Local energies for the transverse-field Ising model on a wheel with five spokes

The bonds ⟨ij⟩ are 1–2, 1–5, 1–6, 2–3, 2–6, 3–4, 3–6, 4–5, 4–6, 5–6. With Pauli matrices, H = Σ J ZᵢZⱼ − Σ h Xᵢ. Enclose the lowest eigenvalue E₀ for
  (a) J = −1; h = 3
  (b) J = −1; h = 4
  (c) J = 1; h = 3

Bounds are rounded outwards (lower ones down, upper ones up). Percentages come from the rounded numbers as printed.

(a) No off-diagonal element is positive, so by Perron–Frobenius some ground state is nonnegative and has every symmetry. Up to the site permutations (1 2 3 4 5) and (1 2)(3 5), and flipping all spins, the amplitudes (with their weights) are ψ₁ on ↑↑↑↑↑↑ (2), ψ₂ on ↓↑↑↑↑↑ (10), ψ₃ on ↑↑↑↑↑↓ (2), ψ₄ on ↓↓↑↑↑↑ (10), ψ₅ on ↓↑↓↑↑↑ (10), ψ₆ on ↓↑↑↑↑↓ (10), ψ₇ on ↓↓↓↑↑↑ (10), ψ₈ on ↓↓↑↓↑↑ (10). The weight w counts the configurations that share an amplitude. H is symmetric for the squared norm Σ wψ², and ⟨H⟩ = Σ wψ(Hψ)/Σ wψ². On the amplitudes, H acts as
  (Hψ)₁ = −10ψ₁ − 15ψ₂ − 3ψ₃
  (Hψ)₂ = −3ψ₁ − 4ψ₂ − 6ψ₄ − 6ψ₅ − 3ψ₆
  (Hψ)₃ = −3ψ₁ − 15ψ₆
  (Hψ)₄ = −6ψ₂ − 2ψ₄ − 9ψ₇ − 3ψ₈
  (Hψ)₅ = −6ψ₂ + 2ψ₅ − 3ψ₇ − 9ψ₈
  (Hψ)₆ = −3ψ₂ − 3ψ₃ + 2ψ₆ − 6ψ₇ − 6ψ₈
  (Hψ)₇ = −9ψ₄ − 3ψ₅ − 6ψ₆
  (Hψ)₈ = −3ψ₄ − 9ψ₅ − 6ψ₆ + 4ψ₈
The row sums are −28, −22, −18, −20, −16, −16, −18, −14, so E₀ ≥ −28 (Gershgorin).

For any positive ψ, the lowest level is a weighted average of the entry-by-entry ratios Hψ/ψ, as the overlap of ψ with that nonnegative ground state shows. So the least ratio is a lower bound (Barta), while ⟨H⟩ is an upper bound. ψ = (6, 4, 3, 4, 3, 3, 3, 3) gives Hψ = (−129, −85, −63, −68, −54, −51, −63, −45), with ratios −21.5, −21.25, −21, −17, −18, −17, −21, −15. The least gives E₀ ≥ −43/2 = −21.5, and ⟨H⟩ = (−1548 − 3400 − 378 − 2720 − 1620 − 1530 − 1890 − 1350)/(72 + 160 + 18 + 160 + 90 + 90 + 90 + 90) = −7218/385 ≤ −18.7480.

ψ = (18, 10, 8, 8, 6, 6, 7, 5) gives Hψ = (−354, −196, −144, −154, −114, −114, −126, −94), with ratios of about −19.67, −19.6, −18, −19.25, −19, −19, −18, −18.8. The least gives E₀ ≥ −59/3 ≥ −19.6667, and ⟨H⟩ = (−12744 − 19600 − 2304 − 12320 − 6840 − 6840 − 8820 − 4700)/(648 + 1000 + 128 + 640 + 360 + 360 + 490 + 250) ≤ −19.1351.

Hence −19.6667 ≤ E₀ ≤ −19.1351, a gap of 5.8% of the trial energy's depth below the best unsymmetrized configuration (at −10). Numerically (uncertified) E₀ ≈ −19.1639, so the lower bound has 95% of the slack.

(b) Now
  (Hψ)₁ = −10ψ₁ − 20ψ₂ − 4ψ₃
  (Hψ)₂ = −4ψ₁ − 4ψ₂ − 8ψ₄ − 8ψ₅ − 4ψ₆
  (Hψ)₃ = −4ψ₁ − 20ψ₆
  (Hψ)₄ = −8ψ₂ − 2ψ₄ − 12ψ₇ − 4ψ₈
  (Hψ)₅ = −8ψ₂ + 2ψ₅ − 4ψ₇ − 12ψ₈
  (Hψ)₆ = −4ψ₂ − 4ψ₃ + 2ψ₆ − 8ψ₇ − 8ψ₈
  (Hψ)₇ = −12ψ₄ − 4ψ₅ − 8ψ₆
  (Hψ)₈ = −4ψ₄ − 12ψ₅ − 8ψ₆ + 4ψ₈
The row sums are −34, −28, −24, −26, −22, −22, −24, −20, so E₀ ≥ −34.

ψ = (6, 4, 4, 4, 3, 3, 4, 3) gives Hψ = (−156, −108, −84, −100, −78, −82, −84, −64), with ratios of about −26, −27, −21, −25, −26, −27.33, −21, −21.33. The least gives E₀ ≥ −82/3 ≥ −27.3334, and ⟨H⟩ = (−1872 − 4320 − 672 − 4000 − 2340 − 2460 − 3360 − 1920)/(72 + 160 + 32 + 160 + 90 + 90 + 160 + 90) = −1496/61 ≤ −24.5245.

ψ = (19, 12, 10, 10, 8, 8, 9, 7) gives Hψ = (−470, −300, −236, −252, −200, −200, −216, −172), with ratios of about −24.74, −25, −23.6, −25.2, −25, −25, −24, −24.57. The least gives E₀ ≥ −126/5 = −25.2, and ⟨H⟩ = (−17860 − 36000 − 4720 − 25200 − 16000 − 16000 − 19440 − 12040)/(722 + 1440 + 200 + 1000 + 640 + 640 + 810 + 490) ≤ −24.7829.

Hence −25.2 ≤ E₀ ≤ −24.7829, a gap of 2.8% of the trial energy's depth below the best unsymmetrized configuration (at −10). Numerically E₀ ≈ −24.7896, so the lower bound has 98% of the slack.

(c) Now
  (Hψ)₁ = 10ψ₁ − 15ψ₂ − 3ψ₃
  (Hψ)₂ = −3ψ₁ + 4ψ₂ − 6ψ₄ − 6ψ₅ − 3ψ₆
  (Hψ)₃ = −3ψ₁ − 15ψ₆
  (Hψ)₄ = −6ψ₂ + 2ψ₄ − 9ψ₇ − 3ψ₈
  (Hψ)₅ = −6ψ₂ − 2ψ₅ − 3ψ₇ − 9ψ₈
  (Hψ)₆ = −3ψ₂ − 3ψ₃ − 2ψ₆ − 6ψ₇ − 6ψ₈
  (Hψ)₇ = −9ψ₄ − 3ψ₅ − 6ψ₆
  (Hψ)₈ = −3ψ₄ − 9ψ₅ − 6ψ₆ − 4ψ₈
The row sums are −8, −14, −18, −16, −20, −20, −18, −22, so E₀ ≥ −22.

ψ = (3, 4, 5, 4, 5, 5, 4, 6) gives Hψ = (−45, −62, −84, −70, −100, −97, −81, −111), with ratios −15, −15.5, −16.8, −17.5, −20, −19.4, −20.25, −18.5. The least gives E₀ ≥ −81/4 = −20.25, and ⟨H⟩ = (−270 − 2480 − 840 − 2800 − 5000 − 4850 − 3240 − 6660)/(18 + 160 + 50 + 160 + 250 + 250 + 160 + 360) = −6535/352 ≤ −18.5653.

ψ = (6, 8, 11, 9, 12, 12, 10, 14) gives Hψ = (−93, −148, −198, −162, −228, −225, −189, −263), with ratios of about −15.5, −18.5, −18, −18, −19, −18.75, −18.9, −18.79. The least gives E₀ ≥ −19, and ⟨H⟩ = (−1116 − 11840 − 4356 − 14580 − 27360 − 27000 − 18900 − 36820)/(72 + 640 + 242 + 810 + 1440 + 1440 + 1000 + 1960) ≤ −18.6706.

Hence −19 ≤ E₀ ≤ −18.6706, a gap of 2.2% of the trial energy's depth below the best unsymmetrized configuration (at −4). Numerically E₀ ≈ −18.6805, so the lower bound has 97% of the slack.